Li²⁺ in a spherical cavity with a harmonic potential: hypervirial bounds

In atomic units, H = −½∇² − 3/r + 8r² acts in the 3D continuum region r < 0.5, with ψ = 0 at r = 0.5. Use moments of the density to locate E, the second level with ℓ = 1, and its force on the wall at r = R = 0.5, meaning −∂E/∂R at fixed potential. Levels are counted within that sector.

Bounds, including intermediate ones, are rounded outwards (lower ones down, upper ones up). Gaps come from the printed numbers.

With r = ½x and e = ½E, u = r × (radial function) obeys −u″ + Qu = eu, where Q = 2/x² − 3/x + x². Let ∫u² dx = 1 and w = u′(1)². For g(0) = 0, the commutator with g∂ + ∂g gives ⟨Dg⟩ = g(1)w, where Dg = ½g‴ + 2(e − Q)g′ − Q′g. So
  g = x: w = 2e + 3⟨1/x⟩ − 4⟨x²⟩
  g = x²: w = 4e⟨x⟩ − 4⟨1/x⟩ + 9 − 6⟨x³⟩
  g = x³: w = 6e⟨x²⟩ − 5 + 15⟨x⟩ − 8⟨x⁴⟩
  g = x⁴: w = 8e⟨x³⟩ + 21⟨x²⟩ − 10⟨x⁵⟩
  g = x⁵: w = 10e⟨x⁴⟩ + 14⟨x²⟩ + 27⟨x³⟩ − 12⟨x⁶⟩
  g = x⁶: w = 12e⟨x⁵⟩ + 40⟨x³⟩ + 33⟨x⁴⟩ − 14⟨x⁷⟩
  g = x⁷: w = 14e⟨x⁶⟩ + 81⟨x⁴⟩ + 39⟨x⁵⟩ − 16⟨x⁸⟩
  g = x⁸: w = 16e⟨x⁷⟩ + 140⟨x⁵⟩ + 45⟨x⁶⟩ − 18⟨x⁹⟩
If Dg > 0 inside and g(1) ≤ 0, the two sides have opposite signs, so no level has that e. Dg is linear in e, so checking two energies excludes all between. The windows below are placed knowing the levels, from local-energy bounds.

g = x − 36x³ − 41x⁴ + 608x⁵ − 1219x⁶ + 951x⁷ − 264x⁸ has g(1) = 0 and
  x·Dg = e(2x − 216x³ − 328x⁴ + 6080x⁵ − 14628x⁶ + 13314x⁷ − 4224x⁸) + 3 + 180x − 540x² + 7647x³ − 32344x⁴ + 37092x⁵ + 539x⁶ − 19176x⁷ + 17066x⁸ − 15216x⁹ + 4752x¹⁰.
At e = 24 that is 3 + 228x − 540x² + 2463x³ − 40216x⁴ + 183012x⁵ − 350533x⁶ + 300360x⁷ − 84310x⁸ − 15216x⁹ + 4752x¹⁰, which stays above 1.6 on 0 < x < 1, coming closest near x = 0.71.
At e = 32 that is 3 + 244x − 540x² + 735x³ − 42840x⁴ + 231652x⁵ − 467557x⁶ + 406872x⁷ − 118102x⁸ − 15216x⁹ + 4752x¹⁰, which stays above 1.9 on 0 < x < 1, coming closest near x = 0.34.
This excludes 24 ≤ e ≤ 32.

g = 2x − 25x² + 259x³ − 1402x⁴ + 3626x⁵ − 4704x⁶ + 2977x⁷ − 733x⁸ has g(1) = 0 and
  x·Dg = e(4x − 100x² + 1554x³ − 11216x⁴ + 36260x⁵ − 56448x⁶ + 41678x⁷ − 11728x⁸) + 106 − 1520x + 3885x² + 21314x³ − 90108x⁴ + 83833x⁵ + 27503x⁶ − 76497x⁷ + 65856x⁸ − 47632x⁹ + 13194x¹⁰.
At e = 36 that is 106 − 1376x + 285x² + 77258x³ − 493884x⁴ + 1389193x⁵ − 2004625x⁶ + 1423911x⁷ − 356352x⁸ − 47632x⁹ + 13194x¹⁰, which stays above 1.4 on 0 < x < 1, coming closest near x = 0.76.
At e = 38 that is 106 − 1368x + 85x² + 80366x³ − 516316x⁴ + 1461713x⁵ − 2117521x⁶ + 1507267x⁷ − 379808x⁸ − 47632x⁹ + 13194x¹⁰, which stays above 0.64 on 0 < x < 1, coming closest near x = 0.36.
This excludes 36 ≤ e ≤ 38.

Local-energy bounds show that the second level is the only one between e = 38 and 82, with the next Δ ≈ 58.2 higher. For each degree of g, linear programs extend chains of excluded windows inwards from those two values until the steps become small, each aimed part of the way to the known level and checked exactly. On what is left, any g with g(1) = 1 puts w between the extremes of Dg.
degree | new windows | e ≥ | e ≤ | gap/Δ | w ≥ | w ≤ | seconds
4 | 0 | 38 | 82 | 0.76 | – | – | 0.05
6 | 0 | 38 | 82 | 0.76 | – | – | 0.07
8 | 1 | 38 | 82 | 0.76 | – | – | 0.1
10 | 5 | 49 | 82 | 0.57 | – | – | 0.2
12 | 16 | 52.1 | 54.0 | 0.033 | 110.0 | 113.7 | 0.6
14 | 14 | 52.83 | 53.02 | 0.0033 | 111.47 | 111.85 | 0.6
16 | 13 | 52.898 | 52.911 | 2.2e-4 | 111.604 | 111.629 | 0.8
The best of these give 105.796 ≤ E ≤ 105.822, and the force w/(2R³) = w/0.25 lies between 446.41 and 446.52.

The eigenfunction has e ≈ 52.9, ⟨1/x⟩ ≈ 2.398, ⟨x⟩ ≈ 0.5373 and ⟨x²⟩ ≈ 0.3468 (uncertified), so the first relation reads w ≈ 105.8 + 7.2 − 1.4 ≈ 112.